A donor in a flat parabolic wire and a perpendicular magnetic field

The confinement has ω_x = 1, and B = 0.5 lies along z. In effective atomic units and without spin, H = ½(p + A)² + ½x² − 1/r, with A = (0, ½x). Enclose E, the second level with odd parity under (x, y) → (−x, −y), in the 2D continuum.

Bounds, including intermediate ones, are rounded outwards (lower ones down, upper ones up). Gaps and percentages come from the printed numbers.

Expanded, H = H₀ − 1/r with H₀ = ½p² + 0.625x² + ½x p_y. Its normal modes have Ω⁴ − 1.25Ω² = 0, or Ω = 0 and 1.118. So its spectrum in the sector starts at E₀ ≈ 0.5590.

Giving 0.335p² to the attraction puts its level n = 3/2 at −(2/9)/0.67. Then H₀ − 0.335p² has Ω⁴ − 0.4125Ω² = 0, or Ω = 0 and 0.6423, so it's at least 0.3211. Together, E ≥ −0.0106.

To prove E ≥ ε, show that H − ε has at most one negative eigenvalue. For a share t of the kinetic energy, write H − ε = [t(p² + λ²)/2 − 1/r] + W. The bracket is diagonal in the Sturmians, which are Coulomb functions with the common exponent λ and ⟨1/r⟩ = 1. Its entries are tλn − 1, with n = radial nodes + |m| + ½, so only the first few are negative. If W ≥ 0, then W ≥ WP(PWP)⁻¹PW for any projector P (Aronszajn), and with P on a few Sturmians that leaves a finite matrix. For one function φ, with w = ⟨s, Wφ⟩ on each Sturmian s, the determinant changes sign, so that one negative eigenvalue is lifted, if ⟨φ, Wφ⟩ + Σw²/(tλn − 1) < 0. Sturmians left out of a table have w = 0.

Take t = 0.24, λ = 1.8 and ε = 0.09. Then H₀ − 0.12p² has Ω⁴ − 0.95Ω² = 0, or Ω = 0 and 0.974679, so it's at least 0.48733. That is at least ε + tλ²/2 = 0.4788, so W ≥ 0. For the single Sturmian φ with n, m = 3/2, 1,
  Wφ = [2.052/r − 1.71 + 0.625x² + ½x p_y]φ.
The table has each operator's element between s and φ at λ = 1. By scaling, w is their sum with the weights −1.71/1.8 = −0.95, 0.625/1.8³ ≈ 0.1071674 and 0.5/1.8 ≈ 0.2777778, plus 2.052 for s = φ.
s (n, m) | overlap | x² | x p_y | w | tλn − 1 | w²/(tλn − 1)
3/2, 1 | 3/2 | 15/4 | 3/4 | 1.237 | −0.352 | −4.347
3/2, −1 | 0 | 15/8 | 0 | 0.2009 | −0.352 | −0.1147
5/2, 1 | −√3/2 | −15√3/4 | −√3/4 | 0.006370 | 0.08 | 5.1e-4
5/2, −1 | 0 | −15√3/8 | √3/4 | −0.2278 | 0.08 | 0.6487
7/2, 1 | 0 | 15√6/8 | 0 | 0.4922 | 0.512 | 0.4732
7/2, −1 | 0 | 15√6/16 | −√6/8 | 0.1610 | 0.512 | 0.05063
7/2, 3 | 0 | 21√10/16 | 3√10/8 | 0.7742 | 0.512 | 1.171
9/2, 1 | 0 | −3√10/8 | 0 | −0.1271 | 0.944 | 0.01711
9/2, −1 | 0 | −3√10/16 | 0 | −0.06354 | 0.944 | 0.0043
9/2, 3 | 0 | −3√70/16 | 0 | −0.1681 | 0.944 | 0.02993
The last column and ⟨φ, Wφ⟩ = 1.237 add up to −0.83 < 0. That lifts one of the two negative eigenvalues, so E ≥ 0.09.

Now P takes all Sturmians with n ≤ N. The upper bound is Rayleigh–Ritz's in the same shells, with its own λ, and both are checked in interval arithmetic.
N | functions | λ | t | lower | upper | gap/binding | seconds, given λ
3/2 | 2 | 1.8 | 0.23 | 0.11 | 1.22 | 8.8 | 0.01
5/2 | 4 | 1.4 | 0.25 | 0.23 | 1.12 | 7.1 | 0.01
7/2 | 8 | 2 | 0.13 | 0.26 | 0.98 | 5.7 | 0.01
11/2 | 18 | 1.2 | 0.21 | 0.345 | 0.67 | 2.6 | 0.01
15/2 | 32 | 1.5 | 0.123 | 0.377 | 0.56 | 1.5 | 0.02
21/2 | 60 | 1.5 | 0.111 | 0.402 | 0.498 | 0.76 | 0.02
29/2 | 112 | 1.5 | 0.104 | 0.411 | 0.456 | 0.36 | 0.05
41/2 | 220 | 2 | 0.06 | 0.420 | 0.4380 | 0.14 | 0.08
57/2 | 420 | 2.5 | 0.038 | 0.4295 | 0.4338 | 0.034 | 0.3
73/2 | 684 | 3 | 0.026 | 0.43226 | 0.43327 | 0.0080 | 0.9
With E₀ ≈ 0.559017, the binding energy obeys 0.12574 ≤ E₀ − E ≤ 0.12676, and relative gaps use its lower end. The earlier lower bounds fall short of the best upper one by 353% (shared kinetic energy) and 273% (one-function projection).

Keeping only the lowest angular momenta, at N = 41/2 and the same λ, with t searched afresh:
max abs(m) | its weight in ψ at N = 73/2 (uncertified) | lower | upper
1 | 0.3992 | 0.21 | 1.10
3 | 0.2655 | 0.33 | 0.83
5 | 0.1610 | 0.376 | 0.64
7 | 0.0864 | 0.394 | 0.55
9 | 0.0441 | 0.403 | 0.497

The best Ritz function's moments (uncertified) are ⟨1/r⟩ ≈ 0.229, ⟨x²⟩ ≈ 0.473, ⟨y²⟩ ≈ 40.5 and ⟨L_z⟩ ≈ 0.0584.

Other levels, bounded the same way:
sector | level | lower | upper | level − E ≥ | ≤
even m | 1 | −1.90592 | −1.90590 | −2.33919 | −2.33816
odd m | 1 | 0.14640 | 0.14641 | −0.28687 | −0.28585

Varying a factor on the confining frequencies:
factor | E₀ | binding at least | at most
0.3 | 0.2915 | 0.19111 | 0.19113
0.7 | 0.4301 | 0.1377 | 0.1389
1 | 0.5590 | 0.1257 | 0.1268